A Delsarte–Yudin test of the axes through an eigenspace embedding of the affine polar graph VO⁻(4, 4) as a ground state of 1/(r² + 1) on ℝP⁵⁰

N = 256 undirected axes in ℝ⁵¹ act as classical particles. Two at an angle θ have the distance r = sin θ. The energy E sums 1/(r² + 1) over all 32640 pairs, and E₀ is its minimum. The candidate is the axes through the vertices of the affine polar graph VO⁻(4, 4), which is distance-regular with intersection array {51, 48; 1, 12}, projected on the eigenspace −13 of its adjacency matrix and normalized.

Bounds are rounded outwards (lower ones down, upper ones up). Unlike other decimals, differences from a bound (also as percentages) use its printed value.

A vertex has 51, 204 others at graph distances 1, 2. The eigenvalue equation for the inner products t_i at distance i reads 51t₁ = −13, 1 + 2t₁ + 48t₂ = −13t₁, so they are −13/51, 1/17. Their squares sum to 256/51 over all vertices, which confirms the dimension 256/(256/51) = 51. For axes these inner products are squared.

With t = cos²θ, a pair has f(t) = 1/(2 − t). The zonal polynomials of ℝP⁵⁰ are P₁ = (51t − 1)/50, P₂ = (2915t² − 318t + 3)/2600, P₃ = (12331t³ − 3135t² + 165t − 1)/9360, … Decimals are calculated from unrounded values, and then rounded.
t | partners n | f | P₁ | P₂ | P₃
1/289 | 204 | 289/577 | −7/425 | 0.00074406 | −4.9796×10⁻⁵
169/2601 | 51 | 2601/5033 | 59/1275 | −0.0020599 | −1.4083×10⁻⁵
So E/N = ½ Σ n f = 64.26651. The candidate's structure factors S_k = 1 + Σ n P_k are S₁ = 0, S₂ = 1.0467, S₃ = 0.98912, so it's a 1-design. Any configuration's S_k are sums of squares, and for h = Σ c_k P_k,
2E/N = 256c₀ − h(1) + Σ n (f − h) + Σ_(k≥1) c_k S_k.
A bound needs h ≤ f and c₁, c₂, … ≥ 0.

Interpolating f at its own 1/289, 1/289, 169/2601, 169/2601 gives Newton coefficients 289/577, 83521/332929, 0.1296455, 0.0669994, and h = 0.5050473 + 0.2593926 P₁ + 0.1265324 P₂ + 0.05085673 P₃. It proves E₀/N ≥ 64.1751, and misses the candidate by (c₂S₂ + c₃S₃)/2 ≈ 0.0914.

With S₁ = 0 the 255 partners have the mean t = 41/2601, so Jensen's inequality suggests a tangent nearby. At t = 1/50, f = 50/99 and f′ = 2500/9801, so the tangent is h = 252400/499851 + (125000/499851) P₁. The slack f − h = (2500/9801)(t − 1/50)²/(2 − t) is nonnegative on [0, 1). Hence E₀/N ≥ (256c₀ − h(1))/2 = (256 × 252400/499851 − 7400/9801)/2, and
64.2561 ≤ E₀/N ≤ 64.2666.

These bounds differ by 0.0105, which is 8.3% of the 0.127 saved over random positions. Of the slack, 34.4% comes from t = 1/289 and 65.6% from t = 169/2601.